Periodic minorants for the fluxonium potential 0.5φ² + 4 cos φ − 0.4 cos 2φ

A Josephson junction shunted by an inductor, at half a flux quantum, has H = 4n² + V in units of its charging energy, with V = 0.5φ² + 4 cos φ − 0.4 cos 2φ. Here n = −i d/dφ, and φ runs over the whole line. Bound the two lowest levels, E₀ and E₁.

Bounds, including those on π² and E₁ − E₀, are rounded outwards (lower ones down, upper ones up). Gaps come from the printed numbers.

Replacing the cosines by −4.4 leaves an oscillator of frequency √8, so E₀ ≥ −2.99 and E₁ ≥ −0.16. To do better, take a whole number M, put z = cos(φ/M), and keep the first J of the positive terms in φ² = M²[2(1 − z) + (1/3)(1 − z)² + (4/45)(1 − z)³ + …], for |φ| ≤ πM. Neumann cuts at ±πM only lower the levels, so in each parity the lesser of the inner level and the least V outside is a lower bound. With M = 2, V > 15.2 outside, as π² > 9.8, and J = 1 gives V ≥ −3.2z⁴ + 11.2z² − 4z − 0.4 inside. The inner problem's lowest even and odd states ψ have the sign of a factor G, so μₜ = ∫zᵗGψ dφ are moments of a positive measure (Handy and Bessis). Write (H − E)Gh(z) = GR, with primes for d/dz. Then ∫GRψ dφ = 0 is their recursion.
For E₀, with G = 1 and μ₀ = 1:
  R = (z² − 1)h″ + zh′ + (−3.2z⁴ + 11.2z² − 4z − 0.4 − E)h
  −3.2μₜ₊₄ + 11.2μₜ₊₂ − 4μₜ₊₁ + [0.2(5t² − 2) − E]μₜ − t(t − 1)μₜ₋₂ = 0
  μ₄ = (−2 − 5E − 20μ₁ + 56μ₂)/16
  μ₅ = (3μ₁ − 5Eμ₁ − 20μ₂ + 56μ₃)/16
  μ₆ = (−34 − 35E − 140μ₁ + 428μ₂ − 10Eμ₂ − 40μ₃)/32
At E = 1.63,
  h = −z⁶ + 2z⁵ + 4z⁴ − 6.2z³ − 8.4z² + 6.42z + 8.15
  h′ = −6z⁵ + 10z⁴ + 16z³ − 18.6z² − 16.8z + 6.42
  h″ = −30z⁴ + 40z³ + 48z² − 37.2z − 16.8
  R = 3.2z¹⁰ − 6.4z⁹ − 24z⁸ + 46.24z⁷ + 29.71z⁶ − 60.044z⁵ − 9.48z⁴ + 22.29z³ + 1.052z² − 2.0126z + 0.2555
R is positive for −1 < z < 1, with minimum 0.036 at z ≈ 0.862. As h > 0 too, the local energy E + R/h exceeds E, and E₀ > 1.63 (Barta).
For E₁, with G = sin(φ/4) and μ₀ = 1:
  R = (z² − 1)h″ + (2z + 1)h′ + (−3.2z⁴ + 11.2z² − 4z − 0.15 − E)h
  −3.2μₜ₊₄ + 11.2μₜ₊₂ − 4μₜ₊₁ + [0.05(20t² + 20t − 3) − E]μₜ + tμₜ₋₁ − t(t − 1)μₜ₋₂ = 0
  μ₄ = (−3 − 20E − 80μ₁ + 224μ₂)/64
  μ₅ = (20 + 37μ₁ − 20Eμ₁ − 80μ₂ + 224μ₃)/64
  μ₆ = (−101 − 140E − 480μ₁ + 1802μ₂ − 40Eμ₂ − 160μ₃)/128
At E = 2,
  h = −z⁶ + 1000z⁵ + 540z⁴ − 3000z³ − 1790z² + 4140z + 3556
  h′ = −6z⁵ + 5000z⁴ + 2160z³ − 9000z² − 3580z + 4140
  h″ = −30z⁴ + 20000z³ + 6480z² − 18000z − 3580
  R = 3.2z¹⁰ − 3200z⁹ − 1739.2z⁸ + 20804z⁷ + 7736.15z⁶ − 21164z⁵ − 4758.2z⁴ + 6138z³ + 895.7z² − 425z + 74.6
R is positive for −1 < z < 1, with minimum 16 at z ≈ 0.698. Also h > 0, so E₁ > 2.

The table has the best bounds found for other M and J too, each with an exactly checked h. Diagonalization guides the choice of M, E and the highest moment, and the times leave out the lower orders run first. The gap is from E₀'s lower bound to its best upper bound, which is given below, relative to E₁ − E₀ ≈ 0.563.

M | J | highest moment in either parity | E₀ ≥ | E₁ ≥ | gap | seconds
2 | 1 | 12 | 1.68 | 2.05 | 0.86 | 0.2
2 | 2 | 16 | 2.03 | 2.52 | 0.24 | 0.3
3 | 1 | 20 | 1.96 | 2.43 | 0.36 | 0.4
3 | 3 | 24 | 2.1584 | 2.7177 | 0.0099 | 0.6
4 | 4 | 32 | 2.16381 | 2.72647 | 3.1×10⁻⁴ | 1
5 | 8 | 40 | 2.16398472 | 2.72676051 | 7.8×10⁻⁷ | 3

For M = 3 and J = 3 the potential is −12.8z⁶ + 19.2z⁴ + 15.6z³ − 4.5z² − 25.2z + 11.3. Moments up to z⁸, z¹², z¹⁶, z²⁰ and z²⁴ give E₀ ≥ −0.1, 2.06, 2.150, 2.1580 and 2.1584.

From above, a Gaussian of variance v, and φ times it, have the energies
  1/v + 0.5v + 4 exp(−0.5v) − 0.4 exp(−2v)
  3/v + 1.5v + 4(1 − v) exp(−0.5v) − 0.4(1 − 4v) exp(−2v)

oscillator states of each parity | v | E₀ ≤ | E₁ ≤
1 | 3 | 2.73 | 3.73
4 | 1 | 2.1660 | 2.72757
12 | 0.7 | 2.16398517 | 2.72676070
45 | 0.6 | 2.16398516 | 2.72676070

So the best bounds put the transition energy E₁ − E₀ in [0.56277535, 0.56277598].